Anticommuting sets for the transverse-field Ising model on a graph of seven sites and nine bonds

Each site has a spin ½ with Pauli matrices X, Y, Z, and a string is a product of these. Enclose the lowest eigenvalue E₀ of
  (a) H = 2Z₁Z₂ + 2Z₂Z₃ + 2Z₂Z₄ + 2Z₃Z₄ + 2Z₃Z₅ + 2Z₃Z₆ + 2Z₄Z₅ + 2Z₄Z₆ + 2Z₆Z₇ − 5X₁ − 5X₂ − 5X₃ − 5X₄ − 5X₅ − 5X₆ − 5X₇
  (b) H = −Z₁Z₂ − Z₂Z₃ − Z₂Z₄ − Z₃Z₄ − Z₃Z₅ − Z₃Z₆ − Z₄Z₅ − Z₄Z₆ − Z₆Z₇ − 4X₁ − 2X₂ − 2X₃ − 2X₄ − X₅ − 2X₆ − 4X₇

Bounds are rounded outwards (lower ones down, upper ones up). Percentages come from the rounded numbers as printed.

(a) Giving each term its own lowest eigenvalue, E₀ ≥ −53. These terms anticommute:
  Z₁Z₂ with X₁, X₂
  Z₂Z₃ with X₂, X₃
  Z₂Z₄ with X₂, X₄
  Z₃Z₄ with X₃, X₄
  Z₃Z₅ with X₃, X₅
  Z₃Z₆ with X₃, X₆
  Z₄Z₅ with X₄, X₅
  Z₄Z₆ with X₄, X₆
  Z₆Z₇ with X₆, X₇
A sum Σ aP of mutually anticommuting strings squares to Σ a², so it is at least −√(Σ a²). Splitting the terms into such groups,
  −5X₁ + 2Z₁Z₂ ≥ −√(25 + 4) = −√29
  −5X₂ + 2Z₂Z₃ ≥ −√(25 + 4) = −√29
  −5X₃ + 2Z₃Z₄ ≥ −√(25 + 4) = −√29
  −5X₄ + 2Z₂Z₄ ≥ −√(25 + 4) = −√29
  −5X₅ + 2Z₃Z₅ ≥ −√(25 + 4) = −√29
  −5X₆ + 2Z₃Z₆ ≥ −√(25 + 4) = −√29
  −5X₇ + 2Z₆Z₇ ≥ −√(25 + 4) = −√29
  2Z₄Z₅ + 2Z₄Z₆ ≥ −4 (term by term)
and E₀ ≥ −4 − 7√29 ≥ −41.6962.

Putting a = ⟨P⟩ gives Σ⟨P⟩² ≤ 1 on any such set. These inequalities can be added with weights, even where the sets overlap. The weighted sets
  4 × {Z₁Z₂, X₁}
  3 × {Z₂Z₃, X₂}
  1 × {Z₂Z₄, X₂}
  2 × {Z₂Z₄, X₄}
  3 × {Z₃Z₄, X₃}
  1 × {Z₃Z₅, X₃}
  2 × {Z₃Z₅, X₅}
  1 × {Z₄Z₅, X₄}
  2 × {Z₄Z₅, X₅}
  3 × {Z₃Z₆, X₆}
  2 × {Z₄Z₆, X₄}
  1 × {Z₄Z₆, X₆}
  4 × {Z₆Z₇, X₇}
add up to 4⟨Z₁Z₂⟩² + 3⟨Z₂Z₃⟩² + 3⟨Z₂Z₄⟩² + 3⟨Z₃Z₄⟩² + 3⟨Z₃Z₅⟩² + 3⟨Z₃Z₆⟩² + 3⟨Z₄Z₅⟩² + 3⟨Z₄Z₆⟩² + 4⟨Z₆Z₇⟩² + 4⟨X₁⟩² + 4⟨X₂⟩² + 4⟨X₃⟩² + 5⟨X₄⟩² + 4⟨X₅⟩² + 4⟨X₆⟩² + 4⟨X₇⟩² ≤ 29. By Cauchy–Schwarz, with each squared coupling divided by its coefficient in that sum,
  ⟨H⟩² ≤ 29·(4/4 + 4/3 + 4/3 + 4/3 + 4/3 + 4/3 + 4/3 + 4/3 + 4/4 + 25/4 + 25/4 + 25/4 + 25/5 + 25/4 + 25/4 + 25/4) = 9367/6,
so E₀ ≥ −39.5117.

For an upper bound, take these blocks side by side (unnormalized, with Z = 1 on ↑):
  4|↑↑↑⟩ + 5|↑↑↓⟩ + 6|↑↓↑⟩ + 5|↑↓↓⟩ + 5|↓↑↑⟩ + 6|↓↑↓⟩ + 5|↓↓↑⟩ + 4|↓↓↓⟩ on sites 1, 2 and 4, with ⟨X₁⟩ = ⟨X₄⟩ = 50/51, ⟨X₂⟩ = 49/51, ⟨Z₂⟩ = ⟨Z₄⟩ = 0, ⟨Z₁Z₂⟩ = ⟨Z₂Z₄⟩ = −10/51
  4|↑↑↑⟩ + 5|↑↑↓⟩ + 5|↑↓↑⟩ + 6|↑↓↓⟩ + 6|↓↑↑⟩ + 5|↓↑↓⟩ + 5|↓↓↑⟩ + 4|↓↓↓⟩ on sites 3, 5 and 6, with ⟨X₃⟩ = 49/51, ⟨Z₃⟩ = ⟨Z₅⟩ = ⟨Z₆⟩ = 0, ⟨X₅⟩ = ⟨X₆⟩ = 50/51, ⟨Z₃Z₅⟩ = ⟨Z₃Z₆⟩ = −10/51
  |↑⟩ + |↓⟩ on site 7, with ⟨X₇⟩ = 1, ⟨Z₇⟩ = 0
A term's mean is the product of its parts' means in the blocks. This gives ⟨H⟩ = 2·(−10/51) + 2·(−10/51) + 2·(−10/51) + 2·(−10/51) − 5·(50/51) − 5·(49/51) − 5·(49/51) − 5·(50/51) − 5·(50/51) − 5·(50/51) − 5 = −1825/51 ≤ −35.7843.

Hence −39.5117 ≤ E₀ ≤ −35.7843, a gap of 10% of the trial energy's depth below the spectrum's mean (at 0). Numerically (uncertified) E₀ ≈ −36.5933, so the lower bound has 78% of the slack. In the numerical ground state the sets have Σ⟨P⟩² ≈ 1.00, 0.92, 0.92, 0.93, 0.90, 0.93, 0.96, 0.93, 0.96, 0.92, 0.93, 0.92, 1.00. Equality in the bound would need, among other things, ⟨Z₃Z₄⟩ ≈ −0.49, ⟨Z₃Z₅⟩ ≈ −0.49 and ⟨Z₄Z₅⟩ ≈ −0.49, where that state has −0.03, −0.19 and −0.19.

(b) Term by term, E₀ ≥ −26. Grouping the terms,
  −4X₁ − Z₁Z₂ ≥ −√(16 + 1) = −√17
  −2X₂ − Z₂Z₃ ≥ −√(4 + 1) = −√5
  −2X₃ − Z₃Z₄ ≥ −√(4 + 1) = −√5
  −2X₄ − Z₂Z₄ ≥ −√(4 + 1) = −√5
  −X₅ − Z₃Z₅ ≥ −√(1 + 1) = −√2
  −2X₆ − Z₃Z₆ ≥ −√(4 + 1) = −√5
  −4X₇ − Z₆Z₇ ≥ −√(16 + 1) = −√17
  −Z₄Z₅ − Z₄Z₆ ≥ −2 (term by term)
and E₀ ≥ −2 − √2 − 4√5 − 2√17 ≥ −20.6047.

The weighted sets
  5 × {Z₁Z₂, X₁}
  2 × {Z₂Z₃, X₂}
  1 × {Z₂Z₄, X₂}
  1 × {Z₂Z₄, X₄}
  2 × {Z₃Z₄, X₃}
  1 × {Z₃Z₅, X₃}
  1 × {Z₃Z₅, X₅}
  1 × {Z₄Z₅, X₄}
  1 × {Z₄Z₅, X₅}
  2 × {Z₃Z₆, X₆}
  1 × {Z₄Z₆, X₄}
  1 × {Z₄Z₆, X₆}
  5 × {Z₆Z₇, X₇}
add up to 5⟨Z₁Z₂⟩² + 2⟨Z₂Z₃⟩² + 2⟨Z₂Z₄⟩² + 2⟨Z₃Z₄⟩² + 2⟨Z₃Z₅⟩² + 2⟨Z₃Z₆⟩² + 2⟨Z₄Z₅⟩² + 2⟨Z₄Z₆⟩² + 5⟨Z₆Z₇⟩² + 5⟨X₁⟩² + 3⟨X₂⟩² + 3⟨X₃⟩² + 3⟨X₄⟩² + 2⟨X₅⟩² + 3⟨X₆⟩² + 5⟨X₇⟩² ≤ 24. By Cauchy–Schwarz,
  ⟨H⟩² ≤ 24·(1/5 + 1/2 + 1/2 + 1/2 + 1/2 + 1/2 + 1/2 + 1/2 + 1/5 + 16/5 + 4/3 + 4/3 + 4/3 + 1/2 + 4/3 + 16/5) = 1936/5,
so E₀ ≥ −44√5/5 ≥ −19.6774.

For an upper bound, take these blocks side by side:
  4|↑⟩ + 5|↓⟩ on site 1, with ⟨X₁⟩ = 40/41, ⟨Z₁⟩ = −9/41
  |↑↑⟩ + 3|↑↓⟩ + 2|↓↑⟩ + 7|↓↓⟩ on sites 2 and 3, with ⟨X₂⟩ = 46/63, ⟨Z₂⟩ = −43/63, ⟨X₃⟩ = 34/63, ⟨Z₃⟩ = −53/63, ⟨Z₂Z₃⟩ = 37/63
  |↑↑⟩ + 2|↑↓⟩ + 2|↓↑⟩ + 7|↓↓⟩ on sites 4 and 5, with ⟨X₄⟩ = ⟨X₅⟩ = 16/29, ⟨Z₄⟩ = ⟨Z₅⟩ = −24/29, ⟨Z₄Z₅⟩ = 21/29
  2|↑↑⟩ + 2|↑↓⟩ + 4|↓↑⟩ + 5|↓↓⟩ on sites 6 and 7, with ⟨X₆⟩ = 36/49, ⟨Z₆⟩ = −33/49, ⟨X₇⟩ = 48/49, ⟨Z₆Z₇⟩ = 9/49
This gives ⟨H⟩ = −(−9/41)·(−43/63) − 37/63 − (−43/63)·(−24/29) − (−53/63)·(−24/29) − (−53/63)·(−24/29) − (−53/63)·(−33/49) − 21/29 − (−24/29)·(−33/49) − 9/49 − 4·(40/41) − 2·(46/63) − 2·(34/63) − 2·(16/29) − 16/29 − 2·(36/49) − 4·(48/49) ≤ −18.2112.

Hence −19.6774 ≤ E₀ ≤ −18.2112, a gap of 8.1% of the trial energy's depth below the spectrum's mean (at 0). Numerically E₀ ≈ −18.6780, so the lower bound has 68% of the slack. In the ground state the sets have Σ⟨P⟩² ≈ 1.00, 0.90, 0.90, 0.71, 0.82, 0.82, 0.88, 0.82, 0.88, 0.90, 0.71, 0.90, 1.00. Equality in the bound would need, among other things, ⟨X₃⟩ ≈ 0.81, ⟨X₄⟩ ≈ 0.81 and ⟨Z₂Z₃⟩ ≈ 0.61, where that state has 0.70, 0.70 and 0.47.